Contact forces on a line: energy bounds for AAAABB with masses 1 : 6

Particles on a continuous line, at zero total momentum, have H = Σpᵢ²/2mᵢ − Σgᵢⱼ δ(xᵢ − xⱼ), with ħ = 1, masses m_A = 1 and m_B = 6, and couplings g_AA = 1, g_AB = 4 and g_BB = 0. Like particles are bosons. Bound the bottom E of the spectrum of AAAABB, and test its stability.

Bounds given as decimals are rounded outwards (lower ones down, upper ones up), and decimal values of ε down. Percentages come from the printed numbers.

Pairs. If the kinetic energy is shared out as Σaᵢⱼpᵢⱼ², with pᵢⱼ conjugate to xᵢ − xⱼ, each attractive pair contributes at least −g²/4a. With μ the reduced mass, the naive a = 1/(10μ) drops the pairs' overall motion, and Hall and Post's a = (mᵢ + mⱼ)/(2μΣm) does not. Their optimized version also mixes spectators' momenta into each pᵢⱼ (particles are numbered alphabetically). Percentages are gaps to the best upper bound, relative to its size.
The attractive pairs AA and AB get a = (1/5, 7/60) and E ≥ 6 × (−5/4) + 8 × (−240/7) = −3945/14 (183%), or a = (1/8, 49/192) and E ≥ 6 × (−2) + 8 × (−768/49) = −6732/49 (38%). With p₁₂ = (p₁ − p₂)/2 and p₁₅ = (p₁ − p₅)/2 − (24/77)(p₂ + p₃ + p₄) − (37/154)p₆, the shares can be a = (0.098137, 0.30497), rounded down, and E ≥ −120.22 (21%).

Orderings. Cut space into the orderings of the particles, and split each contact's g into shares y and y′ for the two orderings that meet there. In one ordering, give the particles numbers u that step up by y from left to right. Completing the squares |∂ᵢΨ + 2mᵢuᵢΨ|², with Σmu shifted to 0, absorbs those shares and leaves the energy ε = −2[Σmu² − (Σmu)²/Σm], so E ≥ min ε. One choice is y = g/2. Another is Barta's, 2mᵢuᵢ = −∂ᵢ ln ψ for ψ = exp(−Σκᵢⱼ|xᵢ − xⱼ|) with κ = μg, and then ε is ψ's local energy. Mirror images are counted together.
Here κ = 1/2 (AA), 24/7 (AB) and 0 (BB).
ordering | ε for y = g/2 | 2mu from ψ | its ε
AAAABB | −383/8 | −117/14, −103/14, −89/14, −75/14, 96/7, 96/7 | −12533/98
AAABAB | −6263/32 | −117/14, −103/14, −89/14, 48/7, 3/2, 96/7 | −10085/98
AAABBA | −1367/32 | −117/14, −103/14, −89/14, 48/7, 48/7, 117/14 | −12245/98
AABAAB | −1543/8 | −117/14, −103/14, 0, 1/2, 3/2, 96/7 | −7733/98
AABABA | −6335/32 | −117/14, −103/14, 0, 1/2, 48/7, 117/14 | −9893/98
AABBAA | −41 | −117/14, −103/14, 0, 0, 103/14, 117/14 | −12149/98
ABAAAB | −6047/32 | −117/14, −48/7, −1/2, 1/2, 3/2, 96/7 | −5477/98
ABAABA | −194 | −117/14, −48/7, −1/2, 1/2, 48/7, 117/14 | −1091/14
BAAAAB | −184 | −96/7, −3/2, −1/2, 1/2, 3/2, 96/7 | −3317/98
Halving is limited by AABABA, where u = (0, 1/2, 5/2, 9/2, 13/2, 17/2) and E ≥ −2[1535/4 − (135/2)²/16] = −6335/32 (99%). Barta's choice is limited by AAAABB, and gives E ≥ −12533/98 (28%).

Best shares. Maximizing min ε, with y + y′ ≥ g at each contact, is a convex problem, whose solution is rounded here. The last column compares its multipliers with the orderings' probabilities in the best one-term trial state, each rounded so that they add up to 1.
ordering | y | ε | probability
AAAABB | 0.5, 0.5, 0.5, 3.31, 0 | −101.41 | 0.077 / 0.067
AAABAB | 0.5, 0.5, 3.04, 0.69, 0.72 | −100.73 | 0.095 / 0.092
AAABBA | 0.5, 0.5, 3.31, 0, 3.28 | −101.32 | 0.228 / 0.198
AABAAB | 0.5, 2.86, 0.96, 0.5, 0.97 | −101.38 | 0.085 / 0.102
AABABA | 0.5, 3.04, 0.69, 0.7, 3.03 | −100.86 | 0.225 / 0.218
AABBAA | 0.5, 3.3, 0, 3.3, 0.5 | −101.32 | 0.155 / 0.138
ABAAAB | 2.72, 1.14, 0.5, 0.5, 1.14 | −101.20 | 0.052 / 0.080
ABAABA | 2.86, 0.96, 0.5, 0.96, 2.86 | −101.65 | 0.074 / 0.086
BAAAAB | 1.28, 0.5, 0.5, 0.5, 1.28 | −101.41 | 0.009 / 0.019
So E ≥ −101.65, and with six decimals in y, E ≥ −101.19 (1.5%, 0.09 s).

Upper bounds. The state exp(−Σ c × gap between neighbours) is continuous if each rate c depends only on the two groups that the gap separates, and an ordering then has weight Π1/c, as does its mirror image.
Barta's ψ has c = 117/14 (A|AAABB), 96/7 (B|AAAAB), 110/7 (AA|AABB), 213/14 (AB|AAAB), 192/7 (BB|AAAA), 309/14 (AAA|ABB) and 110/7 (AAB|AAB), and the weighted mean of its ε gives E ≤ −94.51. Rates (7.9, 17, 15, 19, 26, 21, 19) give −98.59, and a sum of six such terms gives −99.72 (8.8 s).

Result. The same method bounds the fragments, whose energies are the break-up thresholds. For the whole cluster, −101.19 ≤ E ≤ −99.72. The thresholds obey E(AAABB) ≥ −68.84, E(AABB) + E(AA) ≥ −41.39, E(AAAAB) ≥ −40.32 and E(AAAB) + E(AB) ≥ −33.63, and the rest are no lower than the last, so AAAABB is stable by at least 30.